Weighted clusters for the spin-1 Heisenberg model on the frustrated bilayer honeycomb lattice, J = (1, 0.6, −0.4)

Spins 1 sit on the infinite frustrated bilayer honeycomb lattice. Its 2D cell has four sites (A1 to A4), and A4(−1,0) is A4 shifted by (−1,0) cells. Each cell's 14 bonds form three symmetry classes:
class 1, J₁ = 1: A1–A4, A1–A4(−1,0), A1–A4(0,−1), A2–A3, A2–A3(1,0), A2–A3(0,1) (in a layer, making separate nets)
class 2, J₂ = 0.6: A1–A3, A2–A4 (rungs, making dimers)
class 3, J₃ = −0.4: A1–A2, A1–A2(−1,0), A1–A2(0,−1), A3–A4, A3–A4(−1,0), A3–A4(0,−1) (diagonals between the layers, making separate nets)
H = Σ J Sᵢ·Sⱼ counts each bond once, with ħ = 1. Bound the ground-state energy per site, e.

Bounds are rounded outwards (lower ones down, upper ones up). Gaps and percentages come from the printed numbers.

Let c₁, c₂, c₃ be the means of ⟨S·S⟩ over each class. Then e = 1.5 c₁ + 0.3 c₂ − 0.6 c₃. Adding angular momenta shows −c₃ ≥ −1 on a bond, 3c₁ ≥ −4 on a three-arm star (A1, A4, A4(−1,0), A4(0,−1)) and 3c₁ + c₂ ≥ −5 on a four-arm star (A1, A3, A4, A4(−1,0), A4(0,−1)). Multiplying by 0.6, 0.2 and 0.3 and summing gives e ≥ −2.9000.

Any state bounds e from above. These repeat a unit along the given cell vectors, perhaps with commuting or disjoint gates on top, so that interval arithmetic can evaluate them on the infinite lattice.
optimized unit | repeated by | e ≤
four unentangled spins | (1,0) (0,1) | −2.4 + 10⁻⁶
four spins with 14 commuting gates exp(−iθSᶻSᶻ), one a bond, in local axes | (1,0) (0,1) | −2.6064
two 10-site clusters | (2,−3) (1,1) | −2.5232
two 10-site clusters joined by six 3-site and one 2-site gate | (2,−3) (1,1) | −2.5927

For Anderson's cluster bound, spread one cell's total couplings, 6 for c₁, 1.2 for c₂ and −2.4 for c₃, over the matching terms in a cluster, to make an operator W. Averaged over its symmetry copies, ⟨W⟩ = 4e in the ground state, so e ≥ λ/4 for its lowest eigenvalue λ. The weights can be tuned, and other terms added with weights that cancel over equivalent places, since neither changes that average. These are six of 29 clusters tried with tuned weights, each the best trade-off of bound and simplicity in its size range, except V, picked as a weaker contrast:
I, A1 with three of its seven neighbours: A1, A3, A4(−1,0), A4(0,−1)
II, A1 with four of its seven neighbours: A1, A3, A4, A4(−1,0), A4(0,−1)
III, a triangle with two of its nine neighbours and two further sites: A1, A2, A3, A2(−1,0), A2(0,−1), A1(1,−1), A1(−1,1)
IV, a class-3 bond with six of its ten neighbours: A1, A2, A3, A4, A1(1,0), A1(0,1), A2(−1,0), A2(0,−1)
V, a class-2 bond with its six neighbours: A1, A3, A2, A4, A2(−1,0), A2(0,−1), A4(−1,0), A4(0,−1)
VI, a tetrahedron with six of its eight neighbours: A1, A2, A3, A4, A1(1,0), A1(0,1), A3(1,0), A3(0,1), A2(−1,0), A2(0,−1)

The table has certified lower bounds on e, with the number of free weights in brackets. The gap is from a row's best bound to the best trial state's energy, relative to that energy's magnitude, 2.6064.
cluster | sites | bonds by class | equal weights | tuned weights | added pair terms | added four-site terms | gap | seconds
I | 4 | 2+1+2 | −3.0482 | none free | none free | none free | 17% | <0.1
II | 5 | 3+1+3 | −2.8613 | none free | none free | none free | 9.8% | <0.1
III | 7 | 3+1+5 | −2.8472 | −2.8214 (3) | −2.8112 (10) | −2.8112 (15) | 7.9% | 0.3
IV | 8 | 6+2+6 | −2.8130 | −2.7643 (3) | −2.7625 (8) | −2.7625 (13) | 6.0% | 0.6
V | 8 | 6+4+6 | −2.9161 | −2.8573 (1) | −2.8573 (2) | none free | 9.6% | 0.3
VI | 10 | 8+4+8 | −2.8361 | −2.7633 (10) | −2.7623 (36) | not run | 6.0% | 63
On VI, tuned weights close 32% of the gap from −2.8361 and added pair terms 0.44%. The 7 sites of III beat the 8 of V by 0.0461.

Number the sites of IV from 1 to 8. Each row's terms share its weight evenly.
for | terms | equal weight | mean in a ground state of that W | tuned weight
c₁ | 1–4, 2–3 | 2 | −1.221 | 1.64
c₁ | 3–7, 3–8, 4–5, 4–6 | 4 | −1.292 | 4.36
c₂ | 1–3, 2–4 | 1.2 | −1.123 | 1.2
c₃ | 1–2 | −0.4 | 0.996 | 0.11
c₃ | 1–7, 1–8, 2–5, 2–6 | −1.6 | 0.969 | 1.38
c₃ | 3–4 | −0.4 | 0.859 | −3.89
Equal weights let c₁ be −1.292 on 3–7 but −1.221 on the equivalent 1–4. Tuning gives these two terms the weights 1.1 and 0.82, and both means become −1.228 in a mixture of the tuned W's lowest states. For total Sᶻ = 2, 3, 4, 5, 6, W's lowest levels are −11.0572, −11.0572, −11.0572, −7.9711, −4.2989, and no other sector goes below the least of them. With these rounded weights, interval Cholesky factorization proves W ≥ −11.0572, so e ≥ −2.7643.

That optimum still tells apart operators that the lattice makes equivalent. Added terms equalize the set below, the best of up to four tried, using one of the five further free weights.
added terms | mean beforehand | weight
S·S on 1–5, 1–6, 2–7, 2–8 | 0.993 | −1.088
S·S on 5–6, 7–8 | 1.000 | 1.088
The six earlier weights are now 1.707, 4.293, 1.2, 0.351, 1.09, −3.841. With this rounding, W ≥ −11.0503, so e ≥ −2.7626, a gain of 0.0017. The table's −2.7625 comes from a separate certificate, with all eight free weights tuned to seven decimals.

The best lower bound is the table's entry for VI with added pair terms, whose certificate isn't printed. So −2.7623 ≤ e ≤ −2.6064, which is 0.2064 to 0.3623 below the unentangled state's −2.4. Quantum Monte Carlo on 896 sites at temperature 1/20 gives an uncertified −2.6469 ± 0.0006, 74% of the way from the lower bound to the upper.
uncertified mean | optimum of cluster VI | best trial state | difference × coefficient in e
c₁ | −1.2281 | −1.1422 | 0.1289
c₂ | −1.1466 | −1.0882 | 0.0175
c₃ | 0.9601 | 0.9445 | 0.0094
The last column adds up to 0.1558, which differs from cluster VI's gap of 0.1559 owing to rounding.

Retuning cluster IV, without added terms, at other values of J₂ gives these bounds, beside its uncertified means:
J₂ | e ≥ | c₁ | c₂ | c₃
0 | −2.4411 | −1.26 | −0.99 | 0.92
0.2 | −2.5431 | −1.25 | −1.05 | 0.94
0.4 | −2.6511 | −1.24 | −1.11 | 0.95
0.8 | −2.8824 | −1.22 | −1.20 | 0.96
1 | −3.0049 | −1.20 | −1.25 | 0.96
1.4 | −3.2617 | −1.17 | −1.32 | 0.96
Used as a trial state at another J₂, the original ground state has energy e + (0.5 c₂)(J₂ − 0.6), which can't be below that row's bound. Since e ≤ −2.6064, J₂ = 1.4 gives c₂ ≥ (−3.2617 + 2.6064)/0.4 ≥ −1.639 and J₂ = 0 gives c₂ ≤ (−2.4411 + 2.6064)/(−0.3) ≤ −0.551.